Choosing moments to bound the energy of a seven-site cluster with 18 bonds in the Hubbard model

The seven sites have one orbital each, and the 18 bonds are 1–2–…–7, 1–3, 1–4, 1–5, 1–7, 2–5, 2–6, 2–7, 3–6, 3–7, 4–6, 4–7 and 5–7. The Hamiltonian is H = −Σ tᵢⱼhᵢⱼ + U Σ nᵢ↑nᵢ↓, where hᵢⱼ = Σσ (c†ᵢσ cⱼσ + h.c.) hops along a bond. The hopping tᵢⱼ is 0.3 on 1–7, 2–7, 3–7, 4–7, 5–7 and 6–7, and 1 on the other bonds, with U = 8.

E₀ is the lowest energy of this finite lattice model with five electrons. Which of 10 families of constraints raise a lower bound on it most cheaply?

Bounds are rounded outwards (lower ones down, upper ones up), and in the table of candidates, shares between 1.5% and 2% are rounded down. Unless stated otherwise, gaps and percentages come from the printed numbers.

The one-electron levels are −4.131, 0 (three times), 0.131 and 2 (twice), so five free electrons leave an open shell, with three in the three orbitals at 0, at a total of −8.26. With the interaction, the best determinant found gives E₀ ≤ −5.211, and a Lanczos vector of spin 1/2 over 735 determinants gives E₀ ≤ −5.988. Their difference, 0.777, serves as the correlation energy.

A ground state chosen with total Sᶻ = ½ makes the matrix ⟨A†B⟩ positive semidefinite for A, B in any list of operators, and has ⟨A†(Σnᵢ − 5)⟩ = ⟨A†(Sᶻ − ½)⟩ = 0, so the least ⟨H⟩ under these conditions is a lower bound. The first list has 1, cᵢσ, nᵢ, nᵢ↑nᵢ↓, cᵢ↑cᵢ↓, the spins Sᵢ and their adjoints. Operators that lead to an impossible sector are set to annihilate the state. Averaging over the 48 permutations of the sites that preserve H leaves 39 unknown moments, and the bound is −8.262, which up to rounding is no better than dropping the interaction. No state has the optimal moments found. They make site 1 empty, single and double with probabilities p₀ = 0.177, p₁ = 0.823 and p₂ = 0.000, for which Cauchy–Schwarz limits √(⟨h₁₂⟩² + ⟨h₁₃⟩² + ⟨h₁₄⟩² + ⟨h₁₅⟩² + ⟨h₁₇⟩²) to √(8p₁)(√p₀ + √p₂) = 1.08, yet they have √(0.646² + 0.646² + 0.646² + 0.646² + 0.282²) = 1.32.

At site 1 the equations of motion are
  [c₁↑, H] = −c₂↑ − c₃↑ − c₄↑ − c₅↑ − 0.3c₇↑ + 8n₁↓c₁↑,
  [n₁↓c₁↑, H] = 8n₁↓c₁↑ − (n₁↓c₂↑ − S⁻₁c₂↓ + c†₂↓c₁↑c₁↓) − (n₁↓c₃↑ − S⁻₁c₃↓ + c†₃↓c₁↑c₁↓) − (n₁↓c₄↑ − S⁻₁c₄↓ + c†₄↓c₁↑c₁↓) − (n₁↓c₅↑ − S⁻₁c₅↓ + c†₅↓c₁↑c₁↓) − 0.3(n₁↓c₇↑ − S⁻₁c₇↓ + c†₇↓c₁↑c₁↓).
They suggest some of these 10 candidates, each taken together with adjoints, spin-rotated images and i ↔ j:
- Hubbard operators: nᵢ↓cᵢ↑ on the 7 sites
- bond hops: c†ᵢσ cⱼσ′ on the 18 bonds
- spin-dressed electrons: Sᶻᵢcⱼ↑ + S⁻ᵢcⱼ↓ on the 18 bonds
- charge-dressed electrons: nᵢcⱼ↑ on the 18 bonds
- pair-dressed holes: c†ⱼ↓cᵢ↑cᵢ↓ on the 18 bonds
- spin-3/2 operators: S⁺ᵢcⱼ↓ on the 18 bonds
- spin-dressed Hubbard operators: Sᶻᵢ(nⱼ↓ − ½)cⱼ↑ + S⁻ᵢ(nⱼ↑ − ½)cⱼ↓ on the 18 bonds
- distant spin dressings: Sᶻᵢcₖ↑ + S⁻ᵢcₖ↓ on the 3 pairs i, k two bonds apart
- two-site density matrices: ρ ⪰ 0 on the 18 bonds
- three-site density matrices: ρ ⪰ 0 on the 35 connected triples

Each round tries every candidate left. The table gives the share of the remaining gap that it closes, and in brackets the moments that it adds. Of those that close at least 2% and a third of the round's largest share, the best per added moment is kept. A row ends when its family is kept. We stop after six rounds. Figures for sets whose bounds aren't printed use unrounded values.

candidate | round 1 | round 2 | round 3 | round 4 | round 5 | round 6
Hubbard operators | 49% (14)
bond hops | 5% (81) | 3% (75) | 15% (71) | 1.8% (48) | 13% (34)
spin-dressed electrons | 0% (81) | 56% (83) | 52% (95)
charge-dressed electrons | 0% (77) | 15% (75) | 17% (89) | 34% (104)
pair-dressed holes | 16% (68) | 1.5% (78) | 0.3% (90) | 3% (104) | 3% (121) | 4% (115)
spin-3/2 operators | 0% (124) | 1% (127) | 0.3% (137) | 5% (75) | 4% (95) | 4% (88)
spin-dressed Hubbard operators | 0% (91) | 7% (83) | 8% (103) | 19% (114) | 22% (166) | 21% (166)
distant spin dressings | 0% (10) | 70% (10)
two-site density matrices | 5% (10) | 22% (0) | 4% (0) | 0% (0) | 0% (0) | 1% (0)
three-site density matrices | 16% (344) | 56% (330) | 45% (322) | 35% (255) | 21% (210) | 15% (197)

round | added | moments | largest block | seconds for the kept set | E₀ ≥ | gap/correlation energy
1 | Hubbard operators | 53 | 8 | 0.07 | −7.148 | 149%
2 | distant spin dressings | 63 | 8 | 0.07 | −6.334 | 45%
3 | spin-dressed electrons | 158 | 16 | 0.2 | −6.154 | 21%
4 | charge-dressed electrons | 262 | 23 | 0.6 | −6.098 | 14%
5 | bond hops | 296 | 24 | 0.6 | −6.084 | 12%
6 | spin-dressed Hubbard operators | 462 | 31 | 1.4 | −6.064 | 9.8%

The distant spin dressings work together with the Hubbard operators: they raise the bound by under 0.001 in round 1, but by 0.814 in round 2. Once the distant spin dressings are in, the gain from three-site density matrices falls from 0.653 to 0.156. Leaving one family out of the final set multiplies its gap by 11 (Hubbard operators), 4.1 (distant spin dressings), 3.1 (spin-dressed electrons), 1.69 (charge-dressed electrons), 1.13 (bond hops) and 1.26 (spin-dressed Hubbard operators).

Here are some uncertified moments of the optima found, beside the symmetry-averaged trial state's. Spin correlations are left out where the energy needn't fix them yet.

moment | round 1 | round 2 | round 6 | trial state
⟨n₁⟩ | 0.668 | 0.669 | 0.667 | 0.666
⟨n₇⟩ | 0.989 | 0.988 | 0.997 | 1.004
⟨n₁↑n₁↓⟩ | 0.014 | 0.019 | 0.021 | 0.021
⟨n₇↑n₇↓⟩ | 0.004 | 0.004 | 0.004 | 0.004
⟨h₁₂⟩ | 0.642 | 0.584 | 0.581 | 0.577
⟨h₁₇⟩ | 0.082 | 0.163 | 0.069 | 0.057
⟨S₁·S₂⟩ | – | – | −0.125 | −0.131
⟨S₁·S₇⟩ | – | – | −0.011 | 0.000

The mean occupations per one-electron orbital, each rounded on its own, are:

level | round 1 | round 2 | round 6 | trial state
−4.131 | 1.933 | 1.828 | 1.806 | 1.807
0.000 | 0.695 | 0.720 | 0.694 | 0.679
0.131 | 0.984 | 0.944 | 0.993 | 1.004
2.000 | 0.000 | 0.033 | 0.060 | 0.076

With the multipliers checked in interval arithmetic, the families kept give −6.064 ≤ E₀ ≤ −5.988. For other values of U, here is the bracket with the first list and Hubbard operators, and the share of it that one more family closes.

U | −8 | −2 | 1 | 2 | 4 | 16
E₀ ≤ | −20.851 | −10.823 | −7.674 | −7.279 | −6.700 | −5.326
E₀ ≥ | −22.447 | −11.649 | −7.998 | −7.828 | −7.563 | −6.620
bond hops | 0% | 0.2% | 3% | 6% | 6% | 1%
spin-dressed electrons | 8% | 9% | 75% | 69% | 63% | 47%
charge-dressed electrons | 24% | 25% | 21% | 18% | 18% | 11%
pair-dressed holes | 12% | 14% | 2% | 1% | 2% | 1%
spin-3/2 operators | 4% | 5% | 1% | 0.3% | 0.4% | 1%
spin-dressed Hubbard operators | 1% | 2% | 0.4% | 2% | 4% | 15%
distant spin dressings | 29% | 43% | 59% | 60% | 66% | 65%
two-site density matrices | 5% | 8% | 10% | 20% | 22% | 20%
three-site density matrices | 56% | 65% | 59% | 56% | 57% | 50%